A one-dimensional cluster A₄B₂ with contact forces

The real line holds four bosons A of mass 1 and two bosons B of mass 4. H = Σpᵢ²/2mᵢ + Σgᵢⱼδ(xᵢ − xⱼ) over 15 pairs (ħ = 1), where g(AA) = 1, g(AB) = −1 and g(BB) = 0. Is A₄B₂ stable, and where is the bottom E of its spectrum?

Decimal bounds are rounded outwards (lower ones down, upper ones up). Percentages come from the printed bounds.

A pair of reduced mass μ has the cusp exp(−κ|x|), with κ = −μg: κ(AA) = −1 × 1/2 = −1/2, κ(AB) = 1 × 4/5 = 4/5 and κ(BB) = 0 × 2 = 0. So AB is bound at −½ × 4/5 × 1 = −2/5.

Hall–Post: the internal kinetic energy is the sum of the pairs' relative ones with weights (mᵢ + mⱼ)/12, and each weight divides that pair's energy. Dropping the AA repulsion leaves E ≥ −8 × (2/5)/(5/12) = −192/25 = −7.6800.

Barta: E is at least the least Hψ/ψ of any positive ψ. The product ψ of the 15 cusps cancels every δ, and decays in each gap at the rate a = Σκ of the pairs spanning it. With vᵢ = −∂ᵢ ln ψ/mᵢ, the nine orderings up to reflection have
ordering | a | v | Hψ/ψ = −Σ½mv² | probability, rounded to sum to 1
AAAABB | 1/10, 6/5, 33/10, 32/5, 16/5 | −1/10, −11/10, −21/10, −31/10, 4/5, 4/5 | −509/50 | 0.0012
AAABAB | 1/10, 6/5, 33/10, 17/10, 16/5 | −1/10, −11/10, −21/10, 2/5, −3/2, 4/5 | −277/50 | 0.0046
AAABBA | 1/10, 6/5, 33/10, 17/10, 1/10 | −1/10, −11/10, −21/10, 2/5, 2/5, 1/10 | −173/50 | 0.1459
AABAAB | 1/10, 6/5, 6/5, 17/10, 16/5 | −1/10, −11/10, 0, −1/2, −3/2, 4/5 | −157/50 | 0.0125
AABABA | 1/10, 6/5, 6/5, 17/10, 1/10 | −1/10, −11/10, 0, −1/2, 2/5, 1/10 | −53/50 | 0.4011
AABBAA | 1/10, 6/5, 6/5, 6/5, 1/10 | −1/10, −11/10, 0, 0, 11/10, 1/10 | −61/50 | 0.2841
ABAAAB | 1/10, 17/10, 6/5, 17/10, 16/5 | −1/10, −2/5, 1/2, −1/2, −3/2, 4/5 | −149/50 | 0.0089
ABAABA | 1/10, 17/10, 6/5, 17/10, 1/10 | −1/10, −2/5, 1/2, −1/2, 2/5, 1/10 | −9/10 | 0.1416
BAAAAB | 16/5, 17/10, 6/5, 17/10, 16/5 | −4/5, 3/2, 1/2, −1/2, −3/2, 4/5 | −253/50 | 0.0001
The least value, in AAAABB, proves E ≥ −509/50 = −10.1800. The probabilities go as 1/Πa, halved for AABBAA, ABAABA and BAAAAB with no separate mirror image, and averaging with their unrounded values gives E ≤ −1.5079.

The v need not be a gradient. Squaring ∂ᵢ + mᵢvᵢ proves E ≥ −max Σ½mv² whenever the separation speeds of two neighbours, before and after their exchange, add up to at least −2g: −2 for AA, 2 for AB and 0 for BB. The optimum rounds to this, with v reversed and negated in mirror images.
ordering | v | Σ½mv²
AAAABB | 0, 0, −0.76, −1.76, 0.31, 0.31 | 2.222
AAABAB | 0, −0.43, −1.43, −0.18, −0.25, 0.72 | 2.24775
AAABBA | 0, −0.61, −1.61, 0.13, 0.13, 1.16 | 2.2225
AABAAB | −0.07, −1.07, −0.38, 0.37, −0.63, 0.74 | 2.2258
AABABA | −0.3, −1.3, −0.34, −0.08, 0.49, 1.12 | 2.2318
AABBAA | −0.43, −1.43, 0, 0, 1.43, 0.43 | 2.2298
ABAAAB | −0.72, −0.36, 0.95, −0.05, −1.05, 0.59 | 2.21835
ABAABA | −0.9, −0.54, 0.5, −0.5, 0.54, 0.9 | 2.2264
BAAAAB | −0.38, 1.26, 0.26, −0.26, −1.26, 0.38 | 2.2328
In AAABBA, for instance, AA has 2 × (−0.61) = −1.22, AA has 2 × (−1) = −2, AB has 1.74 + 0.26 = 2 with AABABA, BB has 2 × 0 = 0 and BA has 1.03 + 0.97 = 2 with AAABAB. Hence E ≥ −2.24775.

For an upper bound, let the rate in a gap depend freely on the two groups that it separates: a = 0.46 for A–A₃B₂, 3 for B–A₄B, 1.6 for A₂–A₂B₂, 2.2 for AB–A₃B, 5.1 for B₂–A₄, 3.1 for A₃–AB₂ and 2 for A₂B–A₂B.
ordering | probability | v | Σ½mv² | contacts Σga
AAAABB | 0.0137 | −0.46, −1.14, −1.5, −2, 0.525, 0.75 | 5.557 | 0.46 + 1.6 + 3.1 − 5.1 = 0.06
AAABAB | 0.0318 | −0.46, −1.14, −1.5, 0.225, −0.8, 0.75 | 3.427 | 0.46 + 1.6 − 3.1 − 2.2 − 3 = −6.24
AAABBA | 0.2074 | −0.46, −1.14, −1.5, 0.225, 0.435, 0.46 | 2.466 | 0.46 + 1.6 − 3.1 − 0.46 = −1.5
AABAAB | 0.0493 | −0.46, −1.14, −0.1, −0.2, −0.8, 0.75 | 2.241 | 0.46 − 1.6 − 2 + 2.2 − 3 = −3.94
AABABA | 0.3214 | −0.46, −1.14, −0.1, −0.2, 0.435, 0.46 | 1.280 | 0.46 − 1.6 − 2 − 2.2 − 0.46 = −5.8
AABBAA | 0.2210 | −0.46, −1.14, −0.1, 0.1, 1.14, 0.46 | 1.551 | 0.46 − 1.6 − 1.6 + 0.46 = −2.28
ABAAAB | 0.0358 | −0.46, −0.435, 0.2, −0.2, −0.8, 0.75 | 1.969 | −0.46 − 2.2 + 2 + 2.2 − 3 = −1.46
ABAABA | 0.1169 | −0.46, −0.435, 0.2, −0.2, 0.435, 0.46 | 1.009 | −0.46 − 2.2 + 2 − 2.2 − 0.46 = −3.32
BAAAAB | 0.0027 | −0.75, 0.8, 0.2, −0.2, −0.8, 0.75 | 2.930 | −3 + 2.2 + 2 + 2.2 − 3 = 0.4
The unrounded entries give E ≤ −1.7524, and sums of 3, 8 and 24 such functions, which lack in–out correlation between identical particles, give −1.7686, −1.7881 and −1.8003 (1.5 s).

Against E ≤ −1.8003, relative gaps are 327% for Hall–Post, 465% for Barta and 24% for the unrounded v, whose bound is −2.2285 (30 ms). Dropping the AA repulsion lowers that to −4.626.

The same bound on the fragments gives thresholds of at least −2.0114 for A + A₃B₂, at least −1.6406 for A₂ + A₂B₂, at least −1.2008 for A₂B + A₂B, at least −1.1130 for AB + A₃B, at least −1.0001 for A₃ + AB₂, at least −0.7835 for B + A₄B and 0 for B₂ + A₄. The upper bound is not below the value for A + A₃B₂, so stability is left open.